Spectral gap of a quantum graph with eight vertices and 15 wires

The wires are AD, AE, CE, CF of length 1; AC, BF, FG of length 2; AB, AF, BC, CD, DE, DG, EF, GH of length 4. The Hamiltonian is −d²/dx², with ψ continuous and outgoing slopes that add up to zero at each vertex, so λ₁ = 0. Bound the gap λ₂. How far does it fall when a wire is cut at its midpoint?

Bounds are rounded outwards (lower ones down, upper ones up). Percentages and ratios come from the printed bounds.

Cutting GH disconnects the graph, so rearrangement compares it only with an interval of the same length 42 (Nicaise): λ₂ ≥ π²/1764 ≥ 0.00559.

From above, take ψ linear on each wire, with A = −2, B = −2, C = −2, D = −1, E = −2, F = −1, G = 5, H = 12.

wire | ℓ | ∫ψ′² | ∫ψ | ∫ψ²
AB | 4 | 0 | −8 | 16
AC | 2 | 0 | −4 | 8
AD | 1 | 1 | −3/2 | 7/3
AE | 1 | 0 | −2 | 4
AF | 4 | 1/4 | −6 | 28/3
BC | 4 | 0 | −8 | 16
BF | 2 | 1/2 | −3 | 14/3
CD | 4 | 1/4 | −6 | 28/3
CE | 1 | 0 | −2 | 4
CF | 1 | 1 | −3/2 | 7/3
DE | 4 | 1/4 | −6 | 28/3
DG | 4 | 9 | 8 | 28
EF | 4 | 1/4 | −6 | 28/3
FG | 2 | 18 | 4 | 14
GH | 4 | 49/4 | 34 | 916/3
all | 42 | 171/4 | −8 | 442

With its mean removed, λ₂ ≤ (171/4)/(442 − (−8)²/42) = 3591/37000 ≤ 0.09706.

On all such functions, ∫ψ′² − 0.093∫ψ² has the diagonal (2.628, 0.69, 2.628, 1.347, 2.19, 2.097, 0.69, 0.126) and the off-diagonals −1.0155 for ℓ = 1, −0.531 for ℓ = 2 and −0.312 for ℓ = 4. Of its pivots 2.63, 0.653, 2.31, 0.783, −0.367, 12.4, 0.827, 0.0083, one is negative, so these functions' gap exceeds 0.093. The rest of a general ψ vanishes at the vertices, adds its energy without a cross term, and costs at least π²/16. By Cauchy–Schwarz, 1/λ₂ ≤ 1/0.093 + 16/π², so λ₂ ≥ 0.08081. Dividing the wires into equal elements, the same two arguments give:

length | nodes | lower | upper | width/upper | time
1 | 35 | 0.08585 | 0.08662 | 0.89% | 2 ms
1/2 | 77 | 0.08596 | 0.08615 | 0.22% | 4 ms
1/4 | 161 | 0.085986 | 0.086034 | 0.056% | 10 ms
1/8 | 329 | 0.085993 | 0.086005 | 0.014% | 0.1 s

On a wire of length ℓ, a solution of energy k² is fixed by its end values, which allows an exact count. The number of levels below k² is Σ⌊kℓ/π⌋ plus the number of negative Gaussian pivots of the vertex matrix with diagonal Σ cot kℓ and off-diagonals −1/sin kℓ.

Here every kℓ is below π, so only the pivots count.

k | pivots, A to H | count
0.29324 | 8.97, 2.21, 7.84, 2.63, −1.44, 38.5, 2.80, 6.4×10⁻⁵ | 1
0.29325 | 8.97, 2.21, 7.84, 2.63, −1.44, 38.5, 2.80, −5.2×10⁻⁶ | 2

The count alone gives 0.0859896 ≤ λ₂ ≤ 0.0859956, and its lower bound is 15 times the first one. The elements' best lower bound is sharper, so in all 0.085993 ≤ λ₂ ≤ 0.0859956.

A cut only removes a constraint, so it cannot raise λ₂. The same count is repeated for each wire that lies on a loop.

cut | trial ψ at its vertices | new λ₂ ≥ | new λ₂ ≤ | change of midpoint
DG | −1, 5 | 0.057198 | 0.057199 | −33%
FG | −1, 5 | 0.035464 | 0.035465 | −59%
AD | −2, −1 | 0.081054 | 0.081055 | −5.7%
AF | −2, −1 | 0.084980 | 0.084981 | −1.2%
BF | −2, −1 | 0.079063 | 0.079064 | −8.1%
CD | −2, −1 | 0.085578 | 0.085579 | −0.48%
CF | −2, −1 | 0.080174 | 0.080175 | −6.8%
DE | −1, −2 | 0.085395 | 0.085396 | −0.70%
EF | −2, −1 | 0.084832 | 0.084834 | −1.4%
AB | −2, −2 | 0.085851 | 0.085853 | −0.17%
AC | −2, −2 | 0.085985 | 0.085986 | −0.01%
AE | −2, −2 | 0.085968 | 0.085969 | −0.03%
BC | −2, −2 | 0.085805 | 0.085806 | −0.22%
CE | −2, −2 | 0.085876 | 0.085877 | −0.14%

Among these, the largest fall is 59%, for FG.